Casimir inequalities for a spin-(½, 3/2, 1, 1, 3/2, ½) Heisenberg strip with six sites and two squares per cell

Each cell n ∈ ℤ has spins aₙ, bₙ, cₙ, dₙ, fₙ and gₙ of lengths ½, 3/2, 1, 1, 3/2 and ½ (ħ = 1), and

H = Σₙ [aₙ·bₙ + fₙ·gₙ + aₙ·cₙ + dₙ·gₙ + bₙ·dₙ + cₙ·fₙ + cₙ·dₙ + gₙ·aₙ₊₁].

Bound the ground-state energy per cell, e, in exact rationals by adding angular momenta.

Bounds and percentage ranges are rounded outwards (lower ends down, upper ends up), but a fraction's decimal after ≈ is rounded to the nearest. The gap and percentages come from the printed bounds.

Averaged over n, let x = ⟨aₙ·bₙ + fₙ·gₙ⟩/2, y = ⟨aₙ·cₙ + dₙ·gₙ⟩/2, z = ⟨bₙ·dₙ + cₙ·fₙ⟩/2, u = ⟨cₙ·dₙ⟩ and v = ⟨gₙ·aₙ₊₁⟩, so that e = 2x + 2y + 2z + u + v. A block here is two groups of spins, with one coupling inside each and one between them. The pairs in a group of total length A add up to [A(A + 1) − Σs(s + 1)]/2, and groups of lengths A ≥ B have a scalar product in [−B(A + 1), AB]. A block's lowest level, averaged over its images under the lattice's symmetries, is a linear inequality on the means, and a linear program combines these.

Single bonds give x ≥ −5/4, y ≥ −1, z ≥ −5/2, u ≥ −2 and v ≥ −3/4, so e ≥ −5/2 − 2 − 5 − 2 − 3/4 = −49/4 = −12.25.

Blocks of three spins:
- a₁·(b₁ + c₁) ≥ −½×(5/2 + 1), so x + y ≥ −7/4 (the last optimum had −9/4).
- g₁·(f₁ + a₂) ≥ −½×(2 + 1), so x + v ≥ −3/2 (was −2).
- c₁·(a₁ + f₁) ≥ −1×(2 + 1), so y + z ≥ −3 (was −7/2).
- d₁·(b₁ + c₁) ≥ −1×(5/2 + 1), so z + u ≥ −7/2 (was −9/2).
Then e = (x + y) + (x + v) + (y + z) + (z + u) ≥ −7/4 − 3/2 − 3 − 7/2 = −39/4 = −9.75. An optimal point is x = −1, y = −3/4, z = −9/4, u = −5/4, v = −1/2. Such blocks of four, five or six gain nothing in x, y, z, u and v alone.

All two-group blocks of up to six among seven consecutive spins (ordered a₁, b₁, c₁, d₁, f₁, g₁, a₂, …), with 21 unknowns, stay at −39/4.

From above, take products of blocks in which two groups at full length are coupled to their least total spin. The projection theorem gives the moments, and a bond between blocks has their product. Periods of 1 and 2 cells were searched.
- Single spins, repeated every cell: point a₁, d₁, f₁ up and b₁, c₁, g₁ down. Then x = −3/4, y = −1/2, z = −3/2, u = −1 and v = −1/4, so e ≤ −27/4 = −6.75.
- Pairs: nothing lower was found.
- Up to five spins, repeated every two cells: couple b₁ + c₁ + g₁ (spin 3) with d₁ + f₁ (spin 5/2) to total spin ½, pointing down, so that, for example, ⟨b₁·f₁⟩ = −3, ⟨c₁·d₁⟩ = −4/3, ⟨b₁·d₁⟩ = −2, ⟨d₁·g₁⟩ = −2/3, ⟨f₁·g₁⟩ = −1, ⟨bᶻ₁⟩ = −2/3, ⟨cᶻ₁⟩ = −4/9, ⟨gᶻ₁⟩ = −2/9, ⟨dᶻ₁⟩ = 1/3 and ⟨fᶻ₁⟩ = 1/2; couple a₂ + d₂ + f₂ (spin 3) with b₂ + c₂ (spin 5/2) to total spin ½, pointing up, so that, for example, ⟨a₂·b₂⟩ = −1, ⟨a₂·c₂⟩ = −2/3, ⟨c₂·d₂⟩ = −4/3, ⟨b₂·f₂⟩ = −3, ⟨b₂·d₂⟩ = −2, ⟨aᶻ₂⟩ = 2/9, ⟨dᶻ₂⟩ = 4/9, ⟨fᶻ₂⟩ = 2/3, ⟨bᶻ₂⟩ = −1/2 and ⟨cᶻ₂⟩ = −1/3; point a₁ up and g₂ down. Then x = (−2×1/3 − 2×1)/4 = −2/3, y = (−2×2/9 − 2×2/3)/4 = −4/9, z = −2, u = −4/3 and v = (−4/81 − 1/4)/2 = −97/648, so e ≤ −4993/648 ≈ −7.7052.

Numerically, weighted clusters of 9 spins certify e ≥ −9.046 (0.2 s for the best cluster tried), and a matrix-product state of bond dimension 32 certifies e ≤ −9.003 (1 s). The gap between the rational bounds −39/4 and −4993/648 is 2.04, about 23% of |e| ≈ 9.003. By the numerical bounds, the rational lower bound's own error is 34 to 37% of that gap.

The matrix-product state has x = −1.123, y = −0.552, z = −2.192, u = −1.139 and v = −0.130 (uncertified). Its excess over −39/4 is the sum of each inequality's slack times its multiplier:

inequality | slack | multiplier | product
x + y ≥ −7/4 | 0.075 | 1 | 0.075
x + v ≥ −3/2 | 0.247 | 1 | 0.247
y + z ≥ −3 | 0.256 | 1 | 0.256
z + u ≥ −7/2 | 0.169 | 1 | 0.169

These products, from the rounded means, add up to 0.747.

With coupling J on the v bonds, e = 2x + 2y + 2z + u + Jv. Other blocks then matter too:
- g₁·(d₁ + f₁ + a₂) ≥ −½×(3 + 1), so x + y + v ≥ −2.

J | optimal x, y, z, u, v | e ≥
0 to 2 | −5/4, −1/2, −5/2, −1, −1/4 | −19/2 − (1/4)J
2 to 4 | −3/4, −1/2, −5/2, −1, −3/4 | −17/2 − (3/4)J